Effective mass along ∇z from the ground state's density, in a tetragonal lattice with space group P4₂2₁2

In the infinite continuum, H = −∇² + (∇²√ρ)/√ρ has ground state √ρ, where

ρ = 1 − 0.35 C₁ − 0.2 C₂ + 0.7 C₃
C₁ = cos x cos z + cos y cos z
C₂ = cos x sin 2z − cos y sin 2z
C₃ = sin x sin y cos z

The coordinates are the phases of the reciprocal basis vectors, in which ∇² = ∂x² + ∂y² + 0.25∂z². For small k along ∇z the lowest band is φ|k|². Bound φ = m/m*, which is also a mean-field condensate's superfluid fraction at this density.

Bounds and percentage ranges are rounded outwards (lower limits down, upper ones up). Percentages come from the printed numbers.

For periodic u, the state √ρ exp(iκ(z + u)) has energy κ²J, where J = ⟨ρ|∇(z + u)|²⟩ is a mean over the cell. The best u is exact to order κ², so φ = min J/0.25. Subdividing the cell proves 0.12 ≤ ρ ≤ 1.88, so φ ≥ 0.12. By Cauchy–Schwarz, any conserved current also gives a lower bound. A uniform one gives φ ≥ 1/⟨1/ρ⟩ ≥ 0.80, and straight streamlines (Leggett) the mean of each line's harmonic mean, φ ≥ 0.82. At fixed z, ρ averages to 1, so no u(z) improves on φ ≤ 1.

Any u has a residual r = ∇·ρ∇(z + u), and correcting it would lower J by exactly ⟨r (−∇·ρ∇)⁻¹ r⟩. Replacing ρ there by its extremes puts the minimum between J − R/0.12 and J − R/1.88, where R = ⟨r (−∇²)⁻¹ r⟩. These 15 waves are needed, with −∇²f = tf:

wave | t | mean square
f₁ = cos x sin z + cos y sin z | 1.25 | 1/2
f₂ = cos x cos 2z − cos y cos 2z | 2 | 1/2
f₃ = sin x sin y sin z | 2.25 | 1/8
f₄ = sin 2z | 1 | 1/2
f₅ = cos x cos y sin 2z | 3 | 1/8
f₆ = sin 4z | 4 | 1/2
f₇ = cos 2x cos z − cos 2y cos z | 4.25 | 1/2
f₈ = cos 2x sin 2z + cos 2y sin 2z | 5 | 1/2
f₉ = sin 2x sin y cos z − sin x sin 2y cos z | 5.25 | 1/4
f₁₀ = sin 2x sin y sin 2z + sin x sin 2y sin 2z | 6 | 1/4
f₁₁ = cos x cos y sin 4z | 6 | 1/8
f₁₂ = cos 2x cos 3z − cos 2y cos 3z | 6.25 | 1/2
f₁₃ = sin 2x sin y cos 3z − sin x sin 2y cos 3z | 7.25 | 1/4
f₁₄ = cos 2x sin 4z + cos 2y sin 4z | 8 | 1/2
f₁₅ = cos 2x cos 2y sin 2z | 9 | 1/8

∇z·∇C₁ = −0.25 f₁, ∇z·∇C₂ = 0.5 f₂ and ∇z·∇C₃ = −0.25 f₃. So u = 0 has r = 0.0875 f₁ − 0.1 f₂ − 0.175 f₃ and R = 0.0875²×(1/2)/1.25 + 0.1²×(1/2)/2 + 0.175²×(1/8)/2.25 ≈ 0.007264, giving 0.757 ≤ φ ≤ 0.985, which gains nothing from below. Next vary u in f₁, f₂ and f₃.

−∇·(C₁∇f₁) = (1/4) f₄ + (3/2) f₅ + (5/8) f₈
−∇·(C₂∇f₁) = (7/16) f₇ − (11/16) f₁₂
−∇·(C₃∇f₁) = (5/8) f₁₀
−∇·(C₁∇f₂) = (5/8) f₇ + (7/8) f₁₂
−∇·(C₂∇f₂) = f₆ − 3 f₁₁ + f₁₄
−∇·(C₃∇f₂) = (5/8) f₉ + (7/8) f₁₃
−∇·(C₁∇f₃) = (7/8) f₁₀
−∇·(C₂∇f₃) = (11/16) f₉ − (15/16) f₁₃
−∇·(C₃∇f₃) = (1/16) f₄ − (5/16) f₈ + (9/16) f₁₅

With coefficients c₁, c₂ and c₃, J = 0.25 − 0.0875 c₁ + 0.1 c₂ + 0.04375 c₃ + 0.625 c₁² + c₂² + 0.28125 c₃². Near its minimum, u = 0.07 f₁ − 0.05 f₂ − 0.078 f₃ has J ≈ 0.24274 and
r = 0.0005 f₃ + 0.0095375 f₄ + 0.03675 f₅ − 0.01 f₆ − 0.0048125 f₇ − 0.00175 f₈ + 0.01115 f₉ − 0.0545125 f₁₀ + 0.03 f₁₁ − 0.0249375 f₁₂ + 0.04525 f₁₃ − 0.01 f₁₄ + 0.0307125 f₁₅.
Then R ≈ 0.000405 (its largest parts being 31% from f₁₀, 17% from f₁₃ and 14% from f₅), so 0.957 ≤ φ ≤ 0.971. The best u has the symmetry of ∇z·∇ρ, and all such waves up to a cutoff give:

symmetrized waves in u | J/0.25 ≤ | φ ≥ | φ ≤ | width/(1 − φ) | time
5 with t ≤ 2.25 | 0.971 | 0.958 | 0.970 | 39% | 3 ms
13 with t ≤ 5 | 0.9705 | 0.9601 | 0.9698 | 31% | 0.9 ms
30 with t ≤ 9 | 0.9691 | 0.9678 | 0.9691 | 4.2% | 6 ms
69 with t ≤ 16.25 | 0.96893 | 0.96865 | 0.96891 | 0.84% | 2 ms
152 with t ≤ 27 | 0.968886 | 0.968835 | 0.968883 | 0.15% | 7 ms
338 with t ≤ 46.25 | 0.9688763 | 0.9688705 | 0.9688759 | 0.017% | 39 ms
536 with t ≤ 64.25 | 0.9688753 | 0.9688739 | 0.9688752 | 0.0042% | 0.3 s

So 1.0321246 ≤ m*/m ≤ 1.0321261. Second order in ρ − 1 gives 1 − 0.007264/0.25, which is provably too high, by 6.6% to 6.7% of 1 − φ. Along ∇x, φ lies in [0.9358, 0.9360], so that direction is heavier.

Changing the modulation gives:

ρ | second order | certified φ
1 − 0.175 C₁ − 0.1 C₂ + 0.35 C₃ | 0.9927 | [0.9926, 0.9927]
1 − 0.2 C₂ + 0.7 C₃ | 0.9832 | [0.9824, 0.9825]
1 − 0.35 C₁ + 0.7 C₃ | 0.9809 | [0.9797, 0.9798]
1 − 0.35 C₁ − 0.2 C₂ | 0.9778 | [0.9768, 0.9769]